Onsager's bound for 96 fermions with twelve internal states around a charge 96

In atomic units and in the continuum, 96 fermions of unit mass, each with twelve internal states, around a fixed charge 96 have H = Σ (pᵢ²/2 − 96/rᵢ) + Σ 1/rᵢⱼ, with 4560 pairs. Bound the lowest energy E.

Final and intermediate bounds are rounded outwards (lower ones down, upper ones up), with their coefficients rounded in the safe direction. Gaps and percentages come from the printed numbers.

1. Bare shells. The repulsion is positive and can be dropped. The levels −4608/n², with 12n² places each, fill as 12, 48, 36, so E ≥ −4608·(12 + 48/4 + 36/9) ≥ −129030.

2. Screened shells. Let v = δ/(e^(δr) − 1). Lowering the centrifugal 1/r² to v² + δv makes −96v solvable (Eckart), with levels −(96/n − nδ/2)²/2 for all ℓ < n. Once n²δ ≥ 192 a level counts as 0, which is higher. Their filled sum is at least
S = −6(96 − δ/2)² − 24(48 − δ)² = −110592 + 2880δ − 51δ²/2, if δ ≥ 64/3, which unbinds n = 3 and leaves 36 of the 96 at zero energy.
A cloud with potential Q(1/r − v) turns p²/2 − 96/r into Q/96 of the screened operator plus 1 − Q/96 of the bare one, and each is filled separately.

3. One kernel for everything. The kernel w = 1/r − v has a positive Fourier transform (Mathieu's inequality), and w(0) = δ/2. So the w-energy of 96 unit charges and a central −Q, self-energies included, isn't negative: Σ 1/rᵢⱼ ≥ QΣ w(rᵢ) − (96 + Q²)δ/4. Here and below, the rows show the best Q from a scan of integers, and a few others.
Q = 48: E ≥ (1/2)S − (1/2)·129030 − (96/4 + 2304/4)δ ≥ −119820 + 840δ − 12.75δ², at least −105990 for δ = 33.
Q = 59: E ≥ (59/96)S − (37/96)·129030 − (96/4 + 3481/4)δ ≥ −117700 + 875.7δ − 15.68δ², at least −105480 for δ = 28.
Q = 96: E ≥ S − (96/4 + 9216/4)δ ≥ −110600 + 552δ − 25.5δ², at least −110800 for δ = 22.

4. Onsager's inequality. The kernel (1 − e^(−μr))/r < 1/r is positive definite, and completing its square about a potential u(r)/r with u(0) = 0 gives Σ 1/rᵢⱼ ≥ Σ u(rᵢ)/rᵢ − ½∫(u′² + u″²/μ²)dr − 48μ. For u = Q(1 − rv) the integral term is Q²(δ + δ³/(5μ²))(15 − π²)/36, and (15 − π²)/36 < 1/7. The best μ/δ is near (Q²/840)^(1/3).
Q = 48, μ = 1.4δ: E ≥ (1/2)S − (1/2)·129030 − (2304/7 + 2304/(35·1.4²) + 96·1.4/2)δ ≥ −119820 + 1010δ − 12.75δ², at least −99820 for δ = 40.
Q = 72, μ = 1.8δ: E ≥ (3/4)S − (1/4)·129030 − (5184/7 + 5184/(35·1.8²) + 96·1.8/2)δ ≥ −115210 + 1287δ − 19.13δ², at least −93570 for δ = 34.
Q = 96, μ = 2.2δ: E ≥ S − (9216/7 + 9216/(35·2.2²) + 96·2.2/2)δ ≥ −110600 + 1403δ − 25.5δ², at least −91310 for δ = 28.

5. A trial state. For this bound, take the filling 1s¹² 2p³⁶ 2s¹² 3d³⁶, which needn't be the atom's own. Average over determinants and drop exchange. By Newton's theorem each pair repels by at most ⟨1/r⟩ of its later member, so each subshell sees a point charge Z* and can be hydrogenic. Within a nodeless one there is a further factor 1 − C(4n, 2n)/16ⁿ, at most 5/8 for 1s, 0.73 for 2p and 0.78 for 3d. Some combination of hydrogenic 1s and 2s is orthogonal to the 1s already chosen, and serves as 2s with energy at most −Z*²/8.
1s¹²: Z* = 96 − 5.5·5/8 = 92.5625, energy −12·92.5625²/2 ≤ −51406
2p³⁶: Z* = 96 − 12 − 17.5·0.73 = 71.225, energy −36·71.225²/8 ≤ −22828
2s¹²: Z* = 96 − 48 − 5.5 = 42.5, energy −12·42.5²/8 ≤ −2709
3d³⁶: Z* = 96 − 60 − 17.5·0.78 = 22.35, energy −36·22.35²/18 ≤ −999
The sum is −77942, and rounding up, E ≤ −77940.

Result: −91310 ≤ E ≤ −77940. Relative to the trial state's total binding, 77940, the gaps are 65.6% (no repulsion), 35.3% (Onsager, one kernel) and 17.2% (Onsager). Screening with Q = 96 closes 73.8% of the first gap.

Uncertified slack: at Q = 96 and δ = 28 the true one-particle levels are 1s¹² −3362, 2s¹² −200, 2p³⁶ −145, with 36 left near zero. They sum to about −47964, against S ≈ −49944, so step 2 loses 1980. A numerical mean field with exchange gives −81462, which is 3522 below the trial bound. That leaves 7868 of the gap 13370 to Onsager's step and that estimate's own error.

Second case. 96 fermions of unit mass, each with twelve internal states, around a fixed charge 101 have H = Σ (pᵢ²/2 − 101/rᵢ) + Σ 1/rᵢⱼ, with 4560 pairs.

1. Bare shells. The levels −10201/(2n²), with 12n² places each, fill as 12, 48, 36, so E ≥ −(10201/2)·(12 + 48/4 + 36/9) ≥ −142820.

2. Screened shells. Their filled sum is at least
S = −6(101 − δ/2)² − 24(101/2 − δ)² = −122412 + 3030δ − 51δ²/2, if δ ≥ 202/9, which unbinds n = 3 and leaves 36 of the 96 at zero energy.

3. Onsager's inequality. The kernel (1 − e^(−μr))/r < 1/r is positive definite, and completing its square about a potential u(r)/r with u(0) = 0 gives Σ 1/rᵢⱼ ≥ Σ u(rᵢ)/rᵢ − ½∫(u′² + u″²/μ²)dr − 48μ. The best μ/δ is near (Q²/840)^(1/3).
Q = 48, μ = 1.4δ: E ≥ (48/101)S − (53/101)·142820 − (2304/7 + 2304/(35·1.4²) + 96·1.4/2)δ ≥ −133130 + 1010δ − 12.12δ², at least −112090 for δ = 42.
Q = 72, μ = 1.8δ: E ≥ (72/101)S − (29/101)·142820 − (5184/7 + 5184/(35·1.8²) + 96·1.8/2)δ ≥ −128280 + 1287δ − 18.18δ², at least −105510 for δ = 35.
Q = 96, μ = 2.2δ: E ≥ (96/101)S − (5/101)·142820 − (9216/7 + 9216/(35·2.2²) + 96·2.2/2)δ ≥ −123430 + 1403δ − 24.24δ², at least −103130 for δ = 29.
Q = 101, μ = 2.3δ: E ≥ S − (10201/7 + 10201/(35·2.3²) + 96·2.3/2)δ ≥ −122420 + 1407δ − 25.5δ², at least −103020 for δ = 28.

4. A trial state.
1s¹²: Z* = 101 − 5.5·5/8 = 97.5625, energy −12·97.5625²/2 ≤ −57110
2p³⁶: Z* = 101 − 12 − 17.5·0.73 = 76.225, energy −36·76.225²/8 ≤ −26146
2s¹²: Z* = 101 − 48 − 5.5 = 47.5, energy −12·47.5²/8 ≤ −3384
3d³⁶: Z* = 101 − 60 − 17.5·0.78 = 27.35, energy −36·27.35²/18 ≤ −1496
The sum is −88136, and rounding up, E ≤ −88130.

Result: −103020 ≤ E ≤ −88130. Relative to the trial state's total binding, 88130, the gaps are 62.1% (no repulsion) and 16.9% (Onsager). Screening with Q = 101 closes 72.8% of the first gap.

Uncertified slack: at Q = 101 and δ = 28 the true one-particle levels are 1s¹² −3785, 2s¹² −253, 2p³⁶ −197, with 36 left near zero. They sum to about −55548, against S ≈ −57564, so step 2 loses 2016. A numerical mean field with exchange gives −92132, which is 4002 below the trial bound. That leaves 8872 of the gap 14890 to Onsager's step and that estimate's own error.